Magnetization steps of spins 1 on a 12-site fragment of the honeycomb lattice

All 12 sites have spin s = 1. H = Σ J Sᵢ·Sⱼ over 12 bonds:
J = 1 on 1–2, 2–3, 2–5, 4–5, 4–6, 5–7, 6–8, 7–9, 8–9, 9–10, 10–11, 10–12
Bound the lowest energy E(S) of each total spin. With M the total Sᶻ, which M are provably the ground state's in H − hM?

Bounds on E(S) are rounded outwards (lower ones down, upper ones up), and the largest ε is rounded up. Gaps, steps and percentages come from the printed numbers.

The polarized state has E(12) = 12×1 = 12. A magnon Σ uᵢS⁻ᵢ lowers this by ε if εuᵢ = Σⱼ J sⱼ(uᵢ − uⱼ). Here Σⱼ J sⱼ is 1 on {1,3,11,12}, 3 on {2,5,9,10} and 2 on {4,6,7,8}, which leads to ε(ε − 1)²(ε − 3)²(ε³ − 6ε² + 7ε − 1)(ε⁴ − 10ε³ + 31ε² − 31ε + 8) = 0. The largest ε is the top root of ε⁴ − 10ε³ + 31ε² − 31ε + 8, just under 4.8823. With each spin split into 2s spins 1/2, magnons are bosons whose hard cores and SᶻSᶻ repulsion (J > 0) only raise the energy, so E(12 − k) ≥ 12 − 4.8823k, and ε is the saturation field.

For S = 10, split H − 5.2M into solvable pieces, whose minima add up to a lower bound. S(A) sums the spins on the sites A, and a ⊗ b → c gives the sizes of two spins and of their sum. M′ is a piece's own M:
  0.8 S₂·S₅ − 1.6M′ is least at 1 ⊗ 1 → 1: 0.8×(−1) − 1.6×1 = −2.4; likewise S₉·S₁₀
  0.2 S₄·S₅ − 0.4M′ is least at 1 ⊗ 1 → 1: 0.2×(−1) − 0.4×1 = −0.6; likewise S₈·S₉
  S₄·S₆ − 2.4M′ is least at 1 ⊗ 1 → 2: 1 − 2.4×2 = −3.8; likewise S₆·S₈
  0.4 S₅·S₇ − 0.8M′ is least at 1 ⊗ 1 → 1: 0.4×(−1) − 0.8×1 = −1.2; likewise S₇·S₉
  S₂·S(1,3) − 3M′ is least at 1 ⊗ 2 → 2: −1 − 3×2 = −7; likewise S₁₀·S(11,12)
  0.2 S₅·S(2,4) − 0.6M′ is least at 1 ⊗ 2 → 2: 0.2×(−1) − 0.6×2 = −1.4; likewise S₉·S(8,10)
  0.6 S₅·S(4,7) − 1.8M′ is least at 1 ⊗ 2 → 2: 0.6×(−1) − 1.8×2 = −4.2; likewise S₉·S(7,8)
Bonds in several pieces get their full J: 0.8 + 0.2 = 1 on 2–5; 0.6 + 2×0.2 = 1 on 4–5; 0.6 + 0.4 = 1 on 5–7 (and bonds equivalent by symmetry). The pieces' fields total 3 on 1, 3, 11, 12; 3 + 1.6 + 0.6 = 5.2 on 2, 10; 2.4 + 1.8 + 0.6 + 0.4 = 5.2 on 4, 8; 1.8 + 1.6 + 0.8 + 0.6 + 0.4 = 5.2 on 5, 9; 2×2.4 = 4.8 on 6; 2×1.8 + 2×0.8 = 5.2 on 7. The field missing on single spins costs at most 4×2.2×1 + 0.4×1 = 9.2. The sum is −2×2.4 − 2×0.6 − 2×3.8 − 2×1.2 − 2×7 − 2×1.4 − 2×4.2 − 9.2 = −50.4, so at M = S, E(S) ≥ −50.4 + 5.2S.

A moment bound minimizes ⟨H⟩ requiring only ⟨O†O⟩ ≥ 0 for spin polynomials O of a given degree (at degree 3, scalars and vectors on connected sites), and that S² acts as S(S+1) in the moments used. From degree 2 it also uses two facts about a sector's lowest state: ⟨[H, Sᵢ·Sⱼ×Sₖ]⟩ = 0, and ⟨[O, [H, O]]⟩ ≥ 0 for O = Σ c Sᵢ·Sⱼ. At S = 10 the sizes are 26 (<0.1 s), 654 (0.8 s) and 1331 (2 s) moments. Certified bounds on E(S), with the pieces retuned for each S:
S | multiplets | magnons ≥ | pieces ≥ | degree 1 ≥ | degree 2 ≥ | degree 3 ≥ | trial ≤
11 | 11 | 7.117 | 6.800 | −5.536 | 6.877 | 7.116 | 7.118
10 | 66 | 2.235 | 1.600 | −9.323 | 2.326 | 2.550 | 2.582
9 | 274 | −2.647 | −3.000 | −12.657 | −1.689 | −1.410 | −1.296
8 | 869 | −7.530 | −7.000 | −15.543 | −5.197 | −4.895 | −4.777
7 | 2211 | −12.412 | −11.000 | −17.983 | −8.228 | −7.921 | −7.780
6 | 4642 | −17.294 | −14.000 | −19.980 | −10.790 | −10.495 | −10.344
5 | 8162 | −22.177 | −15.500 | −21.553 | −12.855 | −12.604 | −12.471
4 | 12,078 | −27.059 | −16.500 | −22.740 | −14.389 | −14.208 | −14.091
3 | 14,938 | −31.941 | −17.000 | −23.600 | −15.404 | −15.277 | −15.186
2 | 15,026 | −36.823 | −17.000 | −23.837 | −15.942 | −15.867 | −15.839
1 | 11,298 | −41.706 | −17.000 | −23.365 | −15.784 | −15.684 | −15.634
0 | 4213 | −46.588 | −17.000 | −22.642 | −15.620 | −15.507 | −15.469

Relative to the spectrum's width, about 12 + 15.839 = 27.839, the worst gaps to the trial energies are 112% for magnons (at S = 0), 13% for pieces (at S = 6), 45% for degree 1 (at S = 11), 1.6% for degree 2 (at S = 7) and 0.54% for degree 3 (at S = 6).

M = S is lowest wherever its trial energy − hS is below the lower bound − hS′ of every other spin S′. That proves these steps below saturation:
  M = 2 between h = 0 and −15.277 + 15.839 = 0.562
  M = 3 between h = −15.186 + 15.867 = 0.681 and −14.208 + 15.186 = 0.978
  M = 4 between h = −14.091 + 15.277 = 1.186 and −12.604 + 14.091 = 1.487
  M = 5 between h = −12.471 + 14.208 = 1.737 and −10.495 + 12.471 = 1.976
  M = 6 between h = −10.344 + 12.604 = 2.26 and −7.921 + 10.344 = 2.423
  M = 7 between h = −7.78 + 10.495 = 2.715 and −4.895 + 7.78 = 2.885
  M = 8 between h = −4.777 + 7.921 = 3.144 and −1.41 + 4.777 = 3.367
  M = 9 between h = −1.296 + 4.895 = 3.599 and 2.55 + 1.296 = 3.846
  M = 10 between h = 2.582 + 1.41 = 3.992 and 7.117 − 2.582 = 4.535
  M = 11 between h = 7.118 − 2.55 = 4.568 and 12 − 7.118 = 4.882
The widest of these, at 1/6 of the full M, spans 12% of the saturation field. With the upper and lower bounds swapped, the same test shows that S = 0 and 1 are never lowest at any h ≥ 0. The graph is bipartite, so Lieb–Mattis gives S = 2 at h = 0 without any numerics.